The three lowest S levels of three bosons on a centre of charge 6, by Lehmann's method

Three identical spinless bosons of unit mass and charge −1 move around a fixed charge Z = 6. In the continuum and in atomic units, H = Σᵢ(pᵢ²/2 − 6/rᵢ) + Σᵢ<ⱼ 1/rᵢⱼ. The sector S has L = 0 and even parity, with multiplets at E₁ ≤ E₂ ≤ …. Enclose E₁, E₂ and E₃.

Bounds and ranges are rounded outwards (lower ends down, upper ends up), with c and η rounded up. Gaps and the last table's ranges come from the printed numbers.

For a large nuclear charge Z, first-order perturbation theory gives:
order as Z → ∞ | configuration | energy | at Z = 6
1 | 1s³ | −(3/2)Z² + 1.8750Z | −42.75
2 | 1s²2s | −(9/8)Z² + 1.0886Z | −33.97
3 | 1s²3s | −(19/18)Z² + 0.8355Z | −32.99
4 | 1s²4s | −(33/32)Z² + 0.7449Z | −32.66

Lehmann's method needs a proved count of the S levels below some ρ. Bazley's inequality 1/r₁₂ ≥ P(P r₁₂ P)⁻¹P gives solvable Hamiltonians below H, where P projects on pairs from a set of hydrogenic and compact Slater-type orbitals. All omitted orbitals of each l are lowered to the first of them (marked ≥) and feel no repulsion, so the lowest state that uses one is infinitely degenerate, and caps every bound.
orbitals | states | cap (core + omitted orbitals) | E₁ ≥ | E₂ ≥ | E₃ ≥ | E₄ ≥
no repulsion | – | – | −54 | −40.5 | −38 | −37.125
1s–4s | 20 | S + ≥5s at −33.872 | −45.497 | −35.560 | −34.169 | −33.872
1s–5s | 35 | S + ≥6s at −33.648 | −45.487 | −35.551 | −34.163 | −33.701
1s–5s + 2 compact | 62 | S + ≥6s at −33.159 | −44.296 | −34.998 | −33.663 | −33.211
1s–5s + 5 compact | 116 | S + ≥6s at −33.022 | −43.885 | −34.797 | −33.509 | −33.068
1s–5s + 14 compact | 483 | S + ≥6s at −32.965 | −43.706 | −34.653 | −33.415 | −32.995
1s–6s + 25 compact | 1628 | S + ≥7s at −32.815 | −43.657 | −34.615 | −33.387 | −32.970

From above, 500 Gaussians exp(−Σ aᵢⱼ rᵢ·rⱼ), projected on S, give E₁ ≤ −43.5516111, E₂ ≤ −34.560000 and E₃ ≤ −33.339260. E₁ and E₂ are at least 8.9 apart; E₂ and E₃ are at least 1.1 apart; E₃ and E₄ are at least 0.36 apart. So exactly three levels lie below ρ = −32.970.

If (H − x)(H − ρ)/(H + c) is negative on a j-dimensional trial space, with H + c > 0, at least j levels lie between x and ρ. For normalized Ritz vectors ψᵢ with values Uᵢ, the inverse is needed only on Rᵢ = (H − Uᵢ)ψᵢ, and only from above (Goerisch). Split H into kinetic and potential energy, T + V. In this sector H ≥ −43.657, so a dilation gives 0.67T + V ≥ −43.657/0.67. Hence H + c ≥ 0.33(T + 4) for c = 66.5 ≥ 0.33 × 4 + 43.657/0.67. Heat kernels then give a matrix η ≥ ⟨Rᵢ,(T + 4)⁻¹Rⱼ⟩. As (ρ + c)/0.33 ≤ 102, level i loses about 102ηᵢᵢ/(ρ − Uᵢ) while that is well below the spacings. Otherwise a higher vector's loss can drag down the levels beneath it. The proved bounds solve the whole 3×3 problem, in ball arithmetic.
20 Gaussians (1.1 s):
  U₁ = −43.516, ‖R₁‖² = 264, η₁₁ = 0.0334, proved E₁ ≥ −43.862
  U₂ = −34.507, ‖R₂‖² = 228, η₂₂ = 0.0588, proved E₂ ≥ −43.81
  U₃ = −33.296, ‖R₃‖² = 221, η₃₃ = 0.0494, proved E₃ ≥ −37.92
60 Gaussians (3.1 s):
  U₁ = −43.5495, ‖R₁‖² = 87.6, loss ≈ 102 × 0.00212/10.6 = 0.020, proved E₁ ≥ −43.5699
  U₂ = −34.557, ‖R₂‖² = 67.2, loss ≈ 102 × 0.00224/1.59 = 0.14, proved E₂ ≥ −34.706
  U₃ = −33.337, ‖R₃‖² = 64.1, loss ≈ 102 × 0.00159/0.367 = 0.44, proved E₃ ≥ −33.766
200 Gaussians (14 s):
  U₁ = −43.551581, ‖R₁‖² = 14.2, loss ≈ 102 × 3.56×10⁻⁵/10.6 = 3.4×10⁻⁴, proved E₁ ≥ −43.551924
  U₂ = −34.55997, ‖R₂‖² = 14.1, loss ≈ 102 × 3.63×10⁻⁵/1.59 = 0.0023, proved E₂ ≥ −34.56229
  U₃ = −33.33923, ‖R₃‖² = 13.4, loss ≈ 102 × 3.56×10⁻⁵/0.369 = 0.0098, proved E₃ ≥ −33.34903
500 Gaussians (71 s):
  U₁ = −43.5516111, ‖R₁‖² = 3.55, loss ≈ 102 × 3.00×10⁻⁶/10.6 = 2.9×10⁻⁵, proved E₁ ≥ −43.5516400
  U₂ = −34.560000, ‖R₂‖² = 2.30, loss ≈ 102 × 2.69×10⁻⁶/1.59 = 1.7×10⁻⁴, proved E₂ ≥ −34.560173
  U₃ = −33.339260, ‖R₃‖² = 2.28, loss ≈ 102 × 3.44×10⁻⁶/0.369 = 9.5×10⁻⁴, proved E₃ ≥ −33.340206

Lower bounds with 500 Gaussians, and gaps relative to binding energies of about 11.1, 2.15 and 0.933:
method | E₁ | E₂ | E₃
comparison Hamiltonian | −43.657 (0.95%) | −34.615 (2.6%) | −33.387 (5.1%)
Lehmann without the weight 1/(H + c) | −43.931 (3.4%) | −39.55 (232%) | −35.93 (278%)
one vector, ρ = the next comparison level | −43.5516437 (0.00029%) | −34.560231 (0.011%) | −33.340206 (0.10%)
one vector, ρ = the bound just proved for the level above | −43.5516435 (0.00029%) | −34.560223 (0.010%) | −33.340206 (0.10%)
all three vectors together | −43.5516400 (0.00026%) | −34.560173 (0.0080%) | −33.340206 (0.10%)
For E₁, moving ρ from −34.615 to −32.970 by including the higher vectors narrows the gap by a factor of 1.1.

The S continuum starts at the lowest S level of two bosons, which a separate calculation puts in [−32.406251, −32.406246]. The best enclosures follow, with each binding energy also written as 8/ν². The last two columns are the trial states', and uncertified.
i | Eᵢ | Eᵢ − E₁ | binding | ν | ⟨Σrᵢ⟩ | repulsion
1 | [−43.5516400, −43.5516111] | 0 | [11.145360, 11.145394] | [0.8472221, 0.8472235] | 0.859 | 9.651
2 | [−34.560173, −34.560000] | [8.99143, 8.99164] | [2.15374, 2.15393] | [1.927210, 1.927296] | 1.93 | 5.355
3 | [−33.340206, −33.339260] | [10.21140, 10.21238] | [0.93300, 0.93396] | [2.9267, 2.9283] | 3.75 | 4.308